The vertical singlet–triplet gap of vinylene carbonate, by partitioning

Vinylene carbonate, C₃H₂O₃, is the planar ring O–C(O)–O–CH–CH, numbered 1 to 5 in that order, with O6 on C2. The ring atoms lie on a circle in the yz plane, with z pointing from its centre to C2 and numbers increasing from +z towards +y, and outside bonds are radial. Its bonds, and their symmetric copies, are O1–C2 = 1.37, O3–C4 = 1.36, C4–C5 = 1.35, C2–O6 = 1.19 and C–H = 1.09 Å. Ĥ is the Coulomb Hamiltonian of 8 π electrons (36 more are frozen) in 6 orbitals: π₁² π₂² π₃² π₄² of Hartree–Fock (RHF) in cc-pVDZ, and the 2 virtual π combinations closest to the STO-3G space. Its rounded integrals define a finite-basis problem, not the continuum one. Energies are in mEh, with totals counted from E(RHF) = −339.356 Eh. The Fock levels are π₁ −727 (28% each on O1 and O3), π₂ −592 (46% each on O1 and O3), π₃ −533 (57% on O6), π₄ −362 (33% each on C4 and C5), π₅ 250 (46% each on C4 and C5) and π₆ 259 (60% on C2). Percentages are uncertified weights of orbitals on atoms and, below, of vectors in excitations i → a of the RHF determinant (only the largest are listed). The active orbitals are then relaxed to minimize the mean energy of the two states below (CASSCF), and keep their names.

Bound G = E(triplet) − E(singlet) between the lowest states of each spin in these orbitals (labels in C₂v), from growing sets of perturbatively selected configurations. Bounds are rounded outwards. Widths are taken from the printed bounds; other table entries, intermediate steps and diagnostics use unrounded values.

As an exception, the bounds on G come from the printed bounds on the two energies. The Ritz bound U is rounded up.

Each set starts from the heaviest configuration in its spin's lowest state, as found by an untimed diagonalization. The kept configurations give a Ritz bound U, with residual r. Replacing Ĥ's block among the others by anything smaller gives a lower bound, as a small Schur complement. Two choices are a flat floor q, and a scaled diagonal U + κ(D − U), with D each configuration's mean energy. The best q and κ are found from that whole block, and proved by Cholesky factorizations. For small r, the scaled bound is usually about U − e₂/κ, where e₂ = Σr²/(D − U) is the second-order correction.

The singlet (57 ¹A₁ states) starts from RHF's occupations. Its largest second-order terms are 18.0 (π₄² → π₅²), 14.3 (π₃² → π₆²) and 3.91 (π₃ π₄ → π₆²). With a residual norm of 222.05 and q = 426, the flat bound is 214.55 − √(211.45² + 222.05²) ≈ −92.1.
kept | ms | U | ‖r‖ | q | flat bound | e₂ | κ | scaled bound | state that limits κ
1 | 6 | 3.1 | 222 | 426 | −92.1 | 51.7 | 0.58 | −74.0 | 20% π₂ → π₅
2 | 5 | −14.3 | 201 | 433 | −91.6 | 34.5 | 0.58 | −69.4 | 19% π₃ π₄ → π₅²
5 | 4 | −38.3 | 132 | 442 | −73.5 | 13.3 | 0.64 | −59.1 | 36% π₂ → π₅
10 | 5 | −45.9 | 98.9 | 458 | −66.6 | 6.77 | 0.66 | −56.7 | 24% π₂ → π₅
16 | 5 | −50.5 | 58.3 | 481 | −57.5 | 2.27 | 0.70 | −54.0 | 15% π₁ π₃ π₄ → π₅² π₆
26 | 5 | −52.57 | 30.1 | 495 | −54.40 | 0.490 | 0.71 | −53.30 | 17% π₂² π₄ → π₅² π₆
With 16 kept, the scaled bound is 0.91 under the uncertified −53.086, and the flat one 4.4. Plain U − e₂ is no bound: with 1 kept it gives −48.6, above that −53.086.

The triplet (56 ³B₂ states) starts from π₄ → π₅. Its largest second-order terms are 20.2 (π₃ → π₅), 14.9 (π₃² π₄ → π₅ π₆²) and 3.79 (π₃ π₄ → π₅ π₆). With a residual norm of 206.51 and q = 369, the flat bound is 263.61 − √(105.39² + 206.51²) ≈ 31.7.
kept | ms | U | ‖r‖ | q | flat bound | e₂ | κ | scaled bound | state that limits κ
1 | 3 | 158.3 | 207 | 369 | 31.7 | 56.1 | 0.46 | 66.7 | 46% π₃ π₄ → π₅ π₆
2 | 3 | 139.2 | 186 | 457 | 53.6 | 33.1 | 0.52 | 82.2 | 59% π₃ π₄ → π₅ π₆
5 | 5 | 115.0 | 106 | 464 | 83.3 | 9.77 | 0.54 | 96.0 | 58% π₃ π₄ → π₅ π₆
11 | 5 | 110.4 | 85.4 | 566 | 93.5 | 5.87 | 0.66 | 101.0 | 38% π₂ → π₆
16 | 5 | 107.3 | 56.3 | 566 | 100.1 | 2.69 | 0.66 | 103.1 | 43% π₂ → π₆
27 | 6 | 105.00 | 22.2 | 581 | 103.91 | 0.368 | 0.68 | 104.43 | 44% π₂ → π₆
With 16 kept, the scaled bound is 1.5 under the uncertified 104.609, and the flat one 4.5. Plain U − e₂ is no bound: with 2 kept it gives 106.1, above that 104.609. Ignoring the signs outside the kept 16, as Gershgorin's discs do, would cut κ from 0.66 to 0.31.

Factorizations show that no other symmetry of either spin in this space falls below its bound. Row by row, with the better lower bound, G lies in [63.6, 232.3], [96.5, 208.6], [134.3, 174.1], [146.9, 167.1], [153.6, 161.3] and [157.00, 158.30]. The last is [4.272, 4.308] eV, with a width of 0.82% of the uncertified |G| = 157.7 mEh. In this space the singlet is lower, as row 1 is the first to show.